Raising a lower bound a few operators at a time: 3 electrons in 3 orbitals of the radical [SiH2]=[C]S with its C–S bond stretched to 2.75 Å

The radical CH₃SSi (SMILES [SiH2]=[C]S), with its C–S bond stretched from 1.72 to 2.75 Å. Bond lengths in Å: Si–C 1.78. We keep 3 electrons in 3 localized ROHF/6-31G* orbitals of the doublet, and freeze the other 36. Filled in the mean field: 1 = σ(C–S). Half filled: 2 = π(Si–C). Empty: 3 = σ*(C–S).

Let a_p and b_p remove an up and a down electron from orbital p, and E_pq = a_p†a_q + b_p†b_q. Then H = Σ h_pq E_pq + ½ Σ (pq|rs) (E_pq E_rs − δ_qr E_ps) is defined by these rounded integrals, with h_pq = h_qp and (pq|rs) = (qp|rs) = (rs|pq). Any others are set to zero. That can drop small repulsion integrals, apart from their mean field, which we add to h. With that and the rounding, this H is only a model of the active space. Energies are in millihartree.
h11 = −976, h22 = −882, h33 = −836, h13 = −75
(11|11) = 379, (11|22) = 247, (11|33) = 365, (22|22) = 381, (22|33) = 334, (33|33) = 464
(12|12) = 6, (13|13) = 124, (23|23) = 12
(11|13) = −18, (22|13) = 97, (33|13) = 85
(12|23) = 7

E₀ is the lowest energy of this finite-basis H for N↑ = 2 up and N↓ = 1 down electrons. Write u_p = a_p†a_p and d_p = b_p†b_p for the occupations. ⟨H⟩ is linear in the moments, the expectation values of normal-ordered products, which make up the reduced density matrices (RDMs). As H is real, we can take the state to be real, so that a product and its adjoint have the same moment. Minimizing ⟨H⟩ over all values of the moments that meet a chosen set of necessary conditions is a semidefinite program, and gives a lower bound (the variational 2-RDM method, or bootstrap).

The N-representability conditions that we impose are:
- Sum rules: ⟨(N↑ − 2)X⟩ = ⟨(N↓ − 1)X⟩ = 0, where X is 1, a_p†a_q or b_p†b_q.
- Products of occupations have the moments of some probability distribution over determinants. Any other moment has the box bounds ±0.5.
- The square O†O has ⟨O†O⟩ ≥ 0 for every real combination O of the operators in a chosen basis, so that their moment matrix ⟨A†B⟩ is positive semidefinite. It has a block for each way of changing N↑ and N↓: a†a (with b†b and 1), a†b, b†a, aa, ba, bb, a†a†, a†b†, b†b†, a, b, a† and b†. Complete blocks give the P (pair), Q (hole pair) and G (particle–hole) conditions.

This H is small enough to diagonalize, so we do that first. To make a trial state, we take the main kets of the exact lowest state, and optimize and round their amplitudes. This trial state, which we don't normalize, gives an upper bound. In its kets, pq creates the singlet pair a_p†b_q† + a_q†b_p†, pp creates a_p†b_p†, and a lone p creates a_p†.
ψ = 200|11 2⟩ − 49|33 2⟩ + 21|13 2⟩ + 14|23 1⟩
Its energy is U ≈ −1998.200, and its correlation energy, counted from its first ket, is 31. The orbitals hold 1.87, 1.00 and 0.13 electrons. By the gap we mean U minus the lower bound, and by a gain or loss a rise or fall of the lower bound. We also solve with complete blocks beforehand, and use that bound and E₀ to judge our progress and decide when to stop.

We start with an empty basis. The bound is then −2656.

At each step we look for single operators or small groups that would rule out the current minimizer, and shortlist them, mainly by cheap estimates that use ψ. We try each candidate by solving again, and keep the one that raises the bound most per operator. Those that we show or work through are picked afterwards: the winner, and a sample that favours large gains and violations. Choices are made before rounding, and ties or very near ties are broken arbitrarily. Gains, losses and computed bounds follow from the rounded gaps, so a very small gain or loss shows as zero. Moments, matrix entries, weights and other diagnostics are each rounded from unrounded values, so they can disagree in the last digits, or show as zero when small. Numbers are computed in floating point unless they are called proved. Proved bounds are rounded outwards, and the windows between them come from the printed numbers, as do percentages. By the minimizer we mean the optimal moments, taken near their analytic centre if they aren't unique.

The dual solution is a certificate: it writes ⟨H⟩ as the bound plus nonnegative terms, such as weighted squares. A term's slack is its value in ψ, so the slacks add up to the gap and show where the bound, or ψ, falls short. In a tight certificate, an operator's square can therefore have a large weight only if the operator nearly annihilates ψ. A certificate's split into squares isn't unique, so squares that we quote in different places can come from different splits. In tables, O combines the new operators, and perhaps some already in the basis, so that its square has a negative average at the minimizer.

Step 1. The gap is 658. We try 22 candidates, and show 10.
Terms with most slack, taking at most one from each block: 248(0.5 + ⟨a1†b3†b1a3⟩) has 125; 248(0.5 + ⟨a1†b1†b3a3⟩) has 68.
The off-diagonal moments that lower the minimizer's energy most, relative to ψ, are ⟨a1†b3†b1a3⟩ = −0.5 (0.00 in ψ; coefficient 248 in ⟨H⟩, counting every term with this moment), ⟨u2a1†a3⟩ = −0.5 (0.09 in ψ; coefficient 180 in ⟨H⟩) and ⟨u2b1†b3⟩ = −0.5 (0.01 in ψ; coefficient 194 in ⟨H⟩).
add | O | ⟨O†O⟩ | in ψ | gain
a1†a3, b1†b3 | a1†a3 + b1†b3 | −1.0 | 0.13 | 124
a1†b1, a1†b3, a2†b2 | a1†b1 + a1†b3 − 0.9 a2†b2 | −3.3 | 0.01 | 163
a1†b1, a1†b3, a3†b3 | a1†b1 + a1†b3 − 0.9 a3†b3 | −3.3 | 0.01 | 374
a1†b3, a3†b1 | a1†b3 − 0.4 a3†b1 | −0.24 | 0.022 | 96
a2†b1, a2†b3 | a2†b1 − a2†b3 | −0.50 | 0 | 55
b1†a1, b1†a3, b2†a2 | b1†a1 + b1†a3 − 0.4 b2†a2 | −2.6 | 0.16 | 108
b1†a1, b1†a3, b3†a3 | b1†a1 + b1†a3 − 0.7 b3†a3 | −3.4 | 0.03 | 169
b3a1, b1a3 | b3a1 + b1a3 | −1.0 | 0.02 | 124
a1†b1†, a1†b3†, a3†b1† | a1†b1† − 0.9 a3†b1† − 0.8 a1†b3† | −3.7 | 0.02 | 474
a1†b1†, a3†b1† | a1†b1† − a3†b1† | −2.0 | 0.04 | 200
We keep a1†b1†, a1†b3† and a3†b1†. The new certificate has a1†b1† in the square of a1†b1† − 0.61 a1†b3† − 0.58 a3†b1†, with weight 183.

Step 2. The gap is 183.8. We try 22 candidates, and show 8.
Off the diagonal, the energy is lowered most by ⟨u2b1†b3⟩ = −0.5 (0.01 in ψ; coefficient 194 in ⟨H⟩), ⟨d2a1†a3⟩ = −0.5 (0.00 in ψ; coefficient 194 in ⟨H⟩), ⟨a1†b1†b3a3⟩ = −0.5 (−0.23 in ψ; coefficient 248 in ⟨H⟩) and ⟨a1†a3⟩ = 0.5 (0.09 in ψ; coefficient −150 in ⟨H⟩).
The minimizer has ⟨a1†b2†b3a2⟩ = −0.5 (−0.02 in ψ; coefficient 14 in ⟨H⟩), ⟨d2⟩ = 0, ⟨d3⟩ = 0, ⟨u1d3⟩ = 0 and ⟨u2d2⟩ = 0. For O = a1†b3 − a2†b2,
⟨O†O⟩ = [⟨d3⟩ − ⟨u1d3⟩] + [⟨d2⟩ − ⟨u2d2⟩] + 2⟨a1†b2†b3a2⟩ = 0.00 + 0.00 − 1.00 = −1.00, against 0.03 in ψ.
Adding a1†b3 and a2†b2 would constrain ⟨a1†b2†b3a2⟩, whose box-bound term has slack 7. They gain 7.0.
Other candidates:
add | O | ⟨O†O⟩ | in ψ | gain
a3†a1, b1†b3 | b1†b3 + 0.4 a3†a1 | −0.24 | 0.024 | 34.2
a1†b2, a2†b3 | a1†b2 − a2†b3 | −1.0 | 0 | 7.0
a1†b3, a2†b2, a3†b3 | a1†b3 − a2†b2 + a3†b3 | −3.0 | 0.04 | 31.0
a2†b2, a3†b3 | a2†b2 − a3†b3 | −1.0 | <0.01 | 12.0
b1†a3, b3†a1 | b1†a3 − 0.4 b3†a1 | −0.24 | 0.028 | 23.7
a2†b2† | a1†b1† + a2†b2† | −1.0 | 0.06 | 20.0
a3†b3† | a1†b1† + 0.4 a3†b3† | −0.24 | 0.022 | 64.9
We keep a3†b3†, which puts a pair into σ*(C–S). To see why a1†b1† and a3†b3† go together, note that a1†b1†|33 2⟩ = a3†b3†|11 2⟩. These kets have amplitudes −49 and 200 in ψ, so they cancel in a1†b1† + 0.24 a3†b3†. Its square averages to 0.00002 in ψ, against 0.056 for a1†b1† alone. The new certificate has a3†b3† in the square of a1†b1† + 0.51 a3†b3† − 0.1 a3†b1† − 0.06 a1†b3†, with weight 244, and its cross terms with a3†b3† supply all of the coefficient 248 of ⟨a1†b1†b3a3⟩ in ⟨H⟩.

Step 3. The gap is 118.9. We try 22 candidates, and show 10.
(a) The minimizer has ⟨d2⟩ = 0.83 (0.00 in ψ) and ⟨d2a1†a3⟩ = −0.5 (0.00 in ψ; coefficient 194 in ⟨H⟩). For A = a1†b2†, B = a3†b2† and C = a2†b1†,
⟨A†A⟩ = 1 − ⟨u1⟩ − ⟨d2⟩ + ⟨u1d2⟩ = 0
⟨A†B⟩ = −⟨a1†a3⟩ + ⟨d2a1†a3⟩ = −0.79, ⟨B†B⟩ = 1 − ⟨u3⟩ − ⟨d2⟩ + ⟨u3d2⟩ = 0.17
⟨A†C⟩ = ⟨a1†b2†b1a2⟩ = −0.5, ⟨B†C⟩ = ⟨a2†b1†b2a3⟩ = −0.5, ⟨C†C⟩ = 1 − ⟨u2⟩ − ⟨d1⟩ + ⟨u2d1⟩ = 0
So O = A + 0.9B + 0.8C has ⟨O†O⟩ = −2.8, against 0.58 in ψ.
Adding a1†b2†, a2†b1† and a3†b2† would constrain ⟨a2†b1†b2a3⟩, ⟨a1†b2†b1a2⟩ and ⟨d2a1†a3⟩, whose box-bound terms have slack 6 + 6 + 4 = 16. They gain 24.1, though none of them helps alone.
(b) The minimizer has ⟨d2⟩ = 0.83 (0.00 in ψ) and ⟨a1†b1†b2a2⟩ = −0.5 (0.00 in ψ; coefficient 12 in ⟨H⟩). For A = a2†b2†, B = a1†b1† and C = a3†b3†,
⟨A†A⟩ = 1 − ⟨u2⟩ − ⟨d2⟩ + ⟨u2d2⟩ = 0
⟨A†B⟩ = ⟨a1†b1†b2a2⟩ = −0.5, ⟨B†B⟩ = 1 − ⟨u1⟩ − ⟨d1⟩ + ⟨u1d1⟩ = 0.23
⟨A†C⟩ = ⟨a2†b2†b3a3⟩ = −0.5, ⟨B†C⟩ = ⟨a1†b1†b3a3⟩ = −0.42, ⟨C†C⟩ = 1 − ⟨u3⟩ − ⟨d3⟩ + ⟨u3d3⟩ = 0.77
So O = A + 0.8B + 0.6C has ⟨O†O⟩ = −1.4, against 0.15 in ψ.
Adding a2†b2† would constrain ⟨a2†b2†b3a3⟩, ⟨a1†b3†b2a2⟩, ⟨a2†b2†b1a3⟩ and ⟨a1†b1†b2a2⟩, whose box-bound terms have slack 12 + 7 + 7 + 6 = 32. It gains 31.9.
(c) The minimizer has ⟨a2†b3†b2a3⟩ = −0.5 (0.00 in ψ; coefficient 24 in ⟨H⟩), ⟨u2d3⟩ = 0 and ⟨u3d2⟩ = 0.23. For O = b3a2 + 0.8 b2a3,
⟨O†O⟩ = ⟨u2d3⟩ + 0.64⟨u3d2⟩ + 1.6⟨a2†b3†b2a3⟩ = 0.00 + 0.15 − 0.80 = −0.65, against 0.056 in ψ.
Adding b3a2 and b2a3 would constrain ⟨a2†b3†b2a3⟩, whose box-bound term has slack 12. They gain 11.8.
Gains from other candidates: a1†a2 and b2†b3 → 6.9; a2†a1, a2†a3 and b2†b3 → 19.0; a2†a1 and b2†b3 → 7.0; a2†a3 and b2†b3 → 12.0; a3†a2 and b2†b3 → 11.4; a1†b1 and a2†b2 → 6.0; a2†b2 and a3†b3 → 12.0.
We keep a2†b2†, which puts a pair into π(Si–C).

Step 4. The gap is 87.0. We try 22 candidates, and show 9.
Terms with most slack: the square of a1†b1† + 0.53 a3†b3† + 0.15 a2†b2† − 0.06 a3†b1† + … with weight 226 has 17; 290⟨u2u3d3⟩ has 16.
The minimizer has ⟨a1†b1†b3a3⟩ = −0.42 (−0.23 in ψ; coefficient 248 in ⟨H⟩), ⟨d3⟩ = 0 (0.06 in ψ), ⟨u1⟩ = 0.77, ⟨u1u3⟩ = 0.00 and ⟨d1d3⟩ = 0. For O = b1†b3 + 0.4 a3†a1,
⟨O†O⟩ = [⟨d3⟩ − ⟨d1d3⟩] + 0.16[⟨u1⟩ − ⟨u1u3⟩] + 0.8⟨a1†b1†b3a3⟩ = 0.00 + 0.12 − 0.34 = −0.22, against 0.024 in ψ.
Adding a3†a1 and b1†b3 gains 22.6.
Other candidates:
add | O | ⟨O†O⟩ | in ψ | gain
a1†a3, a3†a1, d1, b1†b3 | d1 − b1†b3 − 0.7 a1†a3 − 0.5 a3†a1 | −2.6 | 0.79 | 46.6
a2†a1, a2†a3, b2†b3 | b2†b3 + 0.7 a2†a1 + 0.7 a2†a3 | −1.4 | 0.04 | 19.0
b2†a1, b2†a3 | b2†a3 − 0.9 b2†a1 | −1.3 | 0.66 | 11.1
b1a1, b3a1, b1a3 | b1a1 − b3a1 − b1a3 | −2.4 | 0.69 | 32.6
b3a2, b2a3 | b3a2 + 0.8 b2a3 | −0.65 | 0.056 | 11.8
a1†b2†, a2†b1†, a2†b3†, a3†b2† | a1†b2† + 0.9 a3†b2† + 0.7 a2†b1† + 0.7 a2†b3† | −4.1 | 0.56 | 43.0
a1†b2†, a2†b1†, a3†b2† | a1†b2† + 0.9 a3†b2† + 0.8 a2†b1† | −2.8 | 0.58 | 24.1
a1†b2†, a2†b3†, a3†b2† | a1†b2† + 0.9 a3†b2† + 0.8 a2†b3† | −2.8 | 0.63 | 30.1
We keep a1†a3, a3†a1, d1 and b1†b3.

Step 5. The gap is 40.4. We try 22 candidates, and show 9.
(a) The minimizer has ⟨u3b1†b3⟩ = −0.26 (−0.02 in ψ; coefficient 170 in ⟨H⟩), ⟨u3⟩ = 0.09, ⟨d3⟩ = 0.09 and ⟨d1d3⟩ = 0. For O = u3 + b1†b3,
⟨O†O⟩ = ⟨u3⟩ + [⟨d3⟩ − ⟨d1d3⟩] + 2⟨u3b1†b3⟩ = 0.09 + 0.09 − 0.52 = −0.34, against 0.080 in ψ.
Adding u3 gains 1.5.
(b) The minimizer has ⟨a1†b2†b1a2⟩ = −0.5 (0.01 in ψ; coefficient 12 in ⟨H⟩) and ⟨a1†b2†b3a2⟩ = −0.5 (−0.02 in ψ; coefficient 14 in ⟨H⟩). For A = a1†b2†, B = a2†b1†, C = a2†b3† and D = a3†b2†,
⟨A†A⟩ = 1 − ⟨u1⟩ − ⟨d2⟩ + ⟨u1d2⟩ = 0
⟨A†B⟩ = ⟨a1†b2†b1a2⟩ = −0.5, ⟨B†B⟩ = 1 − ⟨u2⟩ − ⟨d1⟩ + ⟨u2d1⟩ = 0
⟨A†C⟩ = ⟨a1†b2†b3a2⟩ = −0.5, ⟨B†C⟩ = −⟨b1†b3⟩ + ⟨u2b1†b3⟩ = 0.19, ⟨C†C⟩ = 1 − ⟨u2⟩ − ⟨d3⟩ + ⟨u2d3⟩ = 0.00
⟨A†D⟩ = −⟨a1†a3⟩ + ⟨d2a1†a3⟩ = −0.27, ⟨B†D⟩ = ⟨a2†b1†b2a3⟩ = −0.5, ⟨C†D⟩ = ⟨a2†b3†b2a3⟩ = −0.5, ⟨D†D⟩ = 1 − ⟨u3⟩ − ⟨d2⟩ + ⟨u3d2⟩ = 0.91
So O = A + 0.7B + 0.7C + 0.6D has ⟨O†O⟩ = −2.1, against 0.23 in ψ.
Adding a1†b2†, a2†b1†, a2†b3† and a3†b2† would constrain ⟨a2†b3†b2a3⟩, ⟨a1†b2†b3a2⟩, ⟨a2†b1†b2a3⟩ and ⟨a1†b2†b1a2⟩, whose box-bound terms have slack 11.9 + 6.8 + 6.1 + 6.1 = 30.9. They gain 31.8.
Gains from other candidates: a2†a1, a2†a3 and b2†b3 → 18.6; a2†a3 and b2†b3 → 11.7; b3†b1 → 6.2; a1†b1 and a2†b2 → 6.0; a1†b3 and a2†b2 → 7.0; a2†b2 and a3†b3 → 11.9; b3a2 and b2a3 → 9.7.
We keep a1†b2†, a2†b1†, a2†b3† and a3†b2†. The new certificate has a3†b2† in the square of a2†b3† + 0.58 a2†b1† + 0.34 a1†b2† + 0.25 a3†b2†, with weight 49, and its cross terms with a3†b2† supply all of the coefficient 24 of ⟨a2†b3†b2a3⟩ in ⟨H⟩.

Step 6. The gap is 8.62. We try 22 candidates.
Slack in each block or other part of the certificate, leaving out any that rounds to zero: determinants 1.0, a†a 1.8, a†b† 5.8.
As a check, we then solve for each operator not yet in block a†a, with these gains: the constant → 0.19; u1 → 0.17; a1†a2 → 0.00; a2†a1 → 0.00; u2 → 0.00; a2†a3 → 0.00; a3†a2 → 0.00; u3 → 1.16; b1†b2 → 0.00; b2†b1 → 0.00; d2 → 0.68; b2†b3 → 0.00; b3†b1 → 3.38; b3†b2 → 0.00; d3 → 0.88.
The best of these is also the best of our candidates. We keep b3†b1, which moves an electron from σ(C–S) to σ*(C–S). Note that a1†a3|33 2⟩ = b3†b1|11 2⟩. These kets have amplitudes −49 and 200 in ψ, so they cancel in a1†a3 + 0.24 b3†b1. Its square averages to 0.011 in ψ, against 0.066 for a1†a3 alone. The new certificate has b3†b1 in the square of a1†a3 + 0.41 b1†b3 + 0.29 b3†b1 + 0.12 a3†a1 + …, with weight 153, and its cross terms with b3†b1 supply 89 of the coefficient 248 of ⟨a1†b1†b3a3⟩ in ⟨H⟩.

Step 7. The gap is 5.24. We try 22 candidates, and show 11.
Slack by part: a†a 0.9, a†b† 4.3.
Terms with most slack: the square of a2†b3† + 0.21 a3†b2† − 0.15 a1†b2† + 0.15 a2†b1† with weight 49 has 2.5; the square of a1†a3 + 0.8 b1†b3 + 0.29 b3†b1 + 0.23 a3†a1 + … with weight 134 has 0.8.
(a) The minimizer has ⟨u3b1†b3⟩ = −0.079 (−0.02 in ψ; coefficient 170 in ⟨H⟩), ⟨u1⟩ = 0.92, ⟨u3⟩ = 0.10, ⟨d3⟩ = 0.069, ⟨u1u3⟩ = 0.02, ⟨d1d3⟩ = 0, ⟨a1†a3⟩ = 0.03 and ⟨a1†b1†b3a3⟩ = −0.25. For O = b1†b3 + 0.5 u3 + 0.2 a3†a1,
⟨O†O⟩ = [⟨d3⟩ − ⟨d1d3⟩] + 0.25⟨u3⟩ + 0.04[⟨u1⟩ − ⟨u1u3⟩] + ⟨u3b1†b3⟩ + 0.4⟨a1†b1†b3a3⟩ + 0.2⟨a1†a3⟩ = 0.069 + 0.025 + 0.036 − 0.079 − 0.100 + 0.006 = −0.043, against 0.015 in ψ.
Adding u3 gains 3.20.
(b) The minimizer has ⟨d2a1†a3⟩ = 0.15 (0.00 in ψ; coefficient 194 in ⟨H⟩) and ⟨d2⟩ = 0.08. For O = a1†a3 − d2,
⟨O†O⟩ = [⟨u3⟩ − ⟨u1u3⟩] + ⟨d2⟩ − 2⟨d2a1†a3⟩ = 0.080 + 0.080 − 0.300 = −0.140, against 0.071 in ψ.
Adding d2 gains 1.95.
Gains from other candidates: u1 → 1.93; d3 → 2.36; a1†b1 and a1†b3 → 2.45; a1†b2 and a3†b2 → 1.92; a1†b3 and a3†b1 → 2.68; a1†b3, a3†b1 and a3†b3 → 2.94; a1†b3 and a3†b3 → 1.86; b1a1, b3a1 and b3a3 → 2.63; b3a1 and b3a3 → 1.86.
We keep u3, which counts the up electrons in σ*(C–S).

Step 8. The gap is 2.040. We try 22 candidates, and show 9.
Slack by part: a†a 0.20, a†b† 1.84.
(a) The minimizer has ⟨a2†b3†b2a3⟩ = −0.11 (0.00 in ψ; coefficient 24 in ⟨H⟩), ⟨d2⟩ = 0.01, ⟨d3⟩ = 0.06, ⟨u2d2⟩ = 0.00 and ⟨u3d3⟩ = 0.05. For O = a2†b2 − a3†b3,
⟨O†O⟩ = [⟨d2⟩ − ⟨u2d2⟩] + [⟨d3⟩ − ⟨u3d3⟩] + 2⟨a2†b3†b2a3⟩ = 0.01 + 0.01 − 0.22 = −0.20, against 0.001 in ψ.
Adding a2†b2 and a3†b3 gains 1.281.
(b) The minimizer has ⟨u3b1†b3⟩ = −0.028 (−0.024 in ψ; coefficient 170 in ⟨H⟩) and ⟨a1†a3⟩ = 0.079 (0.090 in ψ; coefficient −150 in ⟨H⟩). For A = b1†b3, B = a3†a1, C = u3 and D = u2,
⟨A†A⟩ = ⟨d3⟩ − ⟨d1d3⟩ = 0.05673
⟨A†B⟩ = ⟨a1†b1†b3a3⟩ = −0.22521, ⟨B†B⟩ = ⟨u1⟩ − ⟨u1u3⟩ = 0.9249
⟨A†C⟩ = ⟨u3b1†b3⟩ = −0.0284, ⟨B†C⟩ = ⟨a1†a3⟩ = 0.0791, ⟨C†C⟩ = ⟨u3⟩ = 0.075
⟨A†D⟩ = ⟨u2b1†b3⟩ = 0.0087, ⟨B†D⟩ = ⟨u2a1†a3⟩ = 0.079, ⟨C†D⟩ = ⟨u2u3⟩ = 0.063, ⟨D†D⟩ = ⟨u2⟩ = 0.99
So O = A + 0.23B + 0.2C − 0.04D has ⟨O†O⟩ = −0.00060, against 0.0011 in ψ.
Adding u2 gains 0.165.
(c) The minimizer has ⟨u2d3⟩ = 0.06 and ⟨u3d2⟩ = 0.01. For O = b2a3 + 0.8 b3a2,
⟨O†O⟩ = ⟨u3d2⟩ + 0.64⟨u2d3⟩ + 1.6⟨a2†b3†b2a3⟩ = 0.010 + 0.038 − 0.176 = −0.128, against 0.037 in ψ.
Adding b3a2 and b2a3 gains 0.935.
Gains from other candidates: the constant → 0.195; a2†a3 and b2†b3 → 0.987; a2†a3, b2†b3 and b3†b2 → 1.551; a2†a3 and b3†b2 → 0.645; d3 → 0.159; a2†b3 and a3†b2 → 0.848.
We keep a2†b2 and a3†b3. The new certificate has a2†b2 in the square of a2†b2 − 0.9 a3†b3, with weight 10, and its cross terms with a2†b2 supply 17 of the coefficient 24 of ⟨a2†b3†b2a3⟩ in ⟨H⟩.

Step 9. The gap is 0.759. We try 22 candidates, and show 7.
add | O | ⟨O†O⟩ | in ψ | gain
1 | b1†b3 + 0.6 u3 + 0.44 d1 + 0.2 a3†a1 − 0.47 | −0.0044 | 0.0011 | 0.155
u1 | b1†b3 − 0.46 u1 + 0.43 d1 + 0.2 a3†a1 | −0.0026 | 0.0013 | 0.207
a2†a3, b3†b2 | a2†a3 + b3†b2 | −0.10 | 0.009 | 0.345
d3 | a1†a3 + 0.5 d3 + 0.2 b3†b1 − 0.1 d1 | −0.017 | 0.010 | 0.201
a1†b2, a3†b2 | a3†b2 + 0.9 a1†b2 | −0.042 | 0 | 0.180
a2†b3, a3†b2 | a2†b3 − a3†b2 | −0.11 | 0 | 0.537
b1a1, b2a2, b3a3 | b3a3 + 0.9 b2a2 + 0.2 b1a1 | −0.093 | 0.0019 | 0.741
We keep a2†b3 and a3†b2. Since a2†b3 takes an electron from the nearly empty σ*(C–S), it nearly annihilates ψ, and its square averages to about 0 there. The new certificate has a2†b3 in the square of a3†b2 − 0.14 a2†b3, with weight 66, and its cross terms with a2†b3 supply 19 of the coefficient 24 of ⟨a2†b2†b3a3⟩ in ⟨H⟩.

With 19 operators added, the bound is −1998.422 and the gap is 0.222. We stop here, because little is left to gain in this way.

Gains from completing one block: a†a → 0.219; a†b → 0.219; b†a → 0.000; aa → 0.000; ba → 0.219; bb → 0.000; a†a† → 0.000; b†b† → 0.000.
Completing every block, which gives all of P, Q and G, would leave a gap of 0.003. Adding the T1 and T2 conditions as well, ⟨O†O + OO†⟩ ≥ 0 for every cubic O, would leave 0.003.

A cheaper search takes the candidate with the highest score per operator at each step, without trying the others. Let −v be the lowest eigenvalue that the candidate's block would have at the minimizer, and s the average in ψ of that eigenvector's square. From the same start, each score picks up to 13 operators, and stops sooner if it finds no candidate that fits. These are its picks, and the gap after each:
By the violation v: a1†b1†, a1†b3† and a3†b1† → 183.8; a2†b2† → 163.8; a3†b3† → 87.0; a1†b2†, a2†b1† and a3†b2† → 62.9; a2†b3† → 44.0; b1a2 and b3a2 → 35.7; a1†b3 and a3†b1 → 5.43.
By the relative violation v/(v + s): a1†b2 and a2†b1 → 652; a2†b3 → 590; a3†b2 → 459; a1†b1 and a1†b3 → 356; a2†b2 → 343; a3†b3 → 106.8; a3†b1 → 0.003.
By their product v²/(v + s): a1†b1†, a1†b3† and a3†b1† → 183.8; a2†b2† → 163.8; a3†b3† → 87.0; a1†b2†, a2†b1†, a2†b3† and a3†b2† → 44.0; a1†b1 and a3†b3 → 28.58; a1†b3 → 15.26; a3†b1 → 2.329.
The search above left 8.62 after 13 operators.

For a proof in whole numbers, we take the conditions that we chose, and leave out operators or split blocks wherever that loses little. We then search for whole numbers near their sum-of-squares certificate for 20⟨H⟩, by lattice reduction and simulated annealing. Each Gram matrix Z below is given by its lower triangle. It is positive semidefinite, since in Gaussian elimination every pivot is positive, and so Σ Z_AB ⟨A†B⟩ ≥ 0.

b1†b3: 3651
a1†a3: 1580 3362
b3†b1: 414 848 214
a3†a1: 865 370 97 205
u3: 682 582 149 161 159
d1: −255 −375 −95 −60 −76 44
Pivots: 3651, 2678, 0.03, 0.06, 0.62, 0.03

a2†b2: 202
a3†b3: −166 140
Pivots: 202, 3.6

a3†b2: 694
a2†b3: −188 537
Pivots: 694, 486

a1†b1†: 4082
a2†b2†: 120 1980
a1†b3†: −1564 140 1104
a3†b1†: −1852 140 803 876
a3†b3†: 767 52 −227 −335 153
Pivots: 4082, 1976, 487, 5.0, 0.002

a2†b1†: 1530
a2†b3†: 736 632
a1†b2†: 120 140 34
a3†b2†: 140 74 13 13
Pivots: 1530, 278, 0.23, 0.02

Sum rules: (N↑ − 2)(3600 a1†a3 + 2408 b1†b3) + (N↓ − 1)(3854 a1†a3 + 3600 b1†b3)
Subtract the averages of all these from 20⟨H⟩. For example, these coefficients of 20⟨H⟩ split as follows:
⟨a1†a3⟩: −3000 = 322 (a†a) + 4132 (a†b†) − 7454 (sum rules)
⟨b1†b3⟩: −3000 = −510 (a†a) + 2326 (a†b†) − 4816 (sum rules)
⟨u1b1†b3⟩: −720 = −3128 (a†b†) + 2408 (sum rules)
⟨u2a1†a3⟩: 3600 = 3600 (sum rules)
⟨d1a1†a3⟩: −720 = −870 (a†a) − 3704 (a†b†) + 3854 (sum rules)
⟨a1†b1†b3a3⟩: 4960 = 3426 (a†a) + 1534 (a†b†)
⟨d3a1†a3⟩: 3400 = −454 (a†b†) + 3854 (sum rules)
⟨u2b1†b3⟩: 3880 = 1472 (a†b†) + 2408 (sum rules)
⟨a2†b1†b2a3⟩: 280 = 280 (a†b†)
⟨u3b1†b3⟩: 3400 = 1662 (a†a) − 670 (a†b†) + 2408 (sum rules)
The part of the remainder that has only occupations is −10404 − 14505⟨u1⟩ − 13498⟨u2⟩ − 19199⟨u3⟩ − 13290⟨d1⟩ − 16509⟨d2⟩ − 19159⟨d3⟩ + 4820⟨u1u2⟩ + 8387⟨u1u3⟩ + 3498⟨u1d1⟩ + 4906⟨u1d2⟩ + 6196⟨u1d3⟩ + 6440⟨u2u3⟩ + 3410⟨u2d1⟩ + 5842⟨u2d2⟩ + 6585⟨u2d3⟩ + 6576⟨u3d1⟩ + 7361⟨u3d2⟩ + 9267⟨u3d3⟩ + 4820⟨d1d2⟩ + 8685⟨d1d3⟩ + 6440⟨d2d3⟩.
Its lowest values on determinants are −39969 on u1u2d1, −39968 on u2u3d3, −39967 on u2u3d2, −39965 on u2u3d1, −39965 on u1u2d3 and −39963 on u1u3d2.
Every other moment cancels.
So E₀ ≥ −39969/20. The computed bound was −1998.422, so this shorter proof gives up 0.028.

With the trial state, we have proved −1998.450 ≤ E₀ ≤ −1998.199, a window of 0.251, or 0.81% of ψ's correlation energy. Our earlier diagonalization gave E₀ ≈ −1998.203, so the lower bound is off by 0.247 and the upper by 0.004.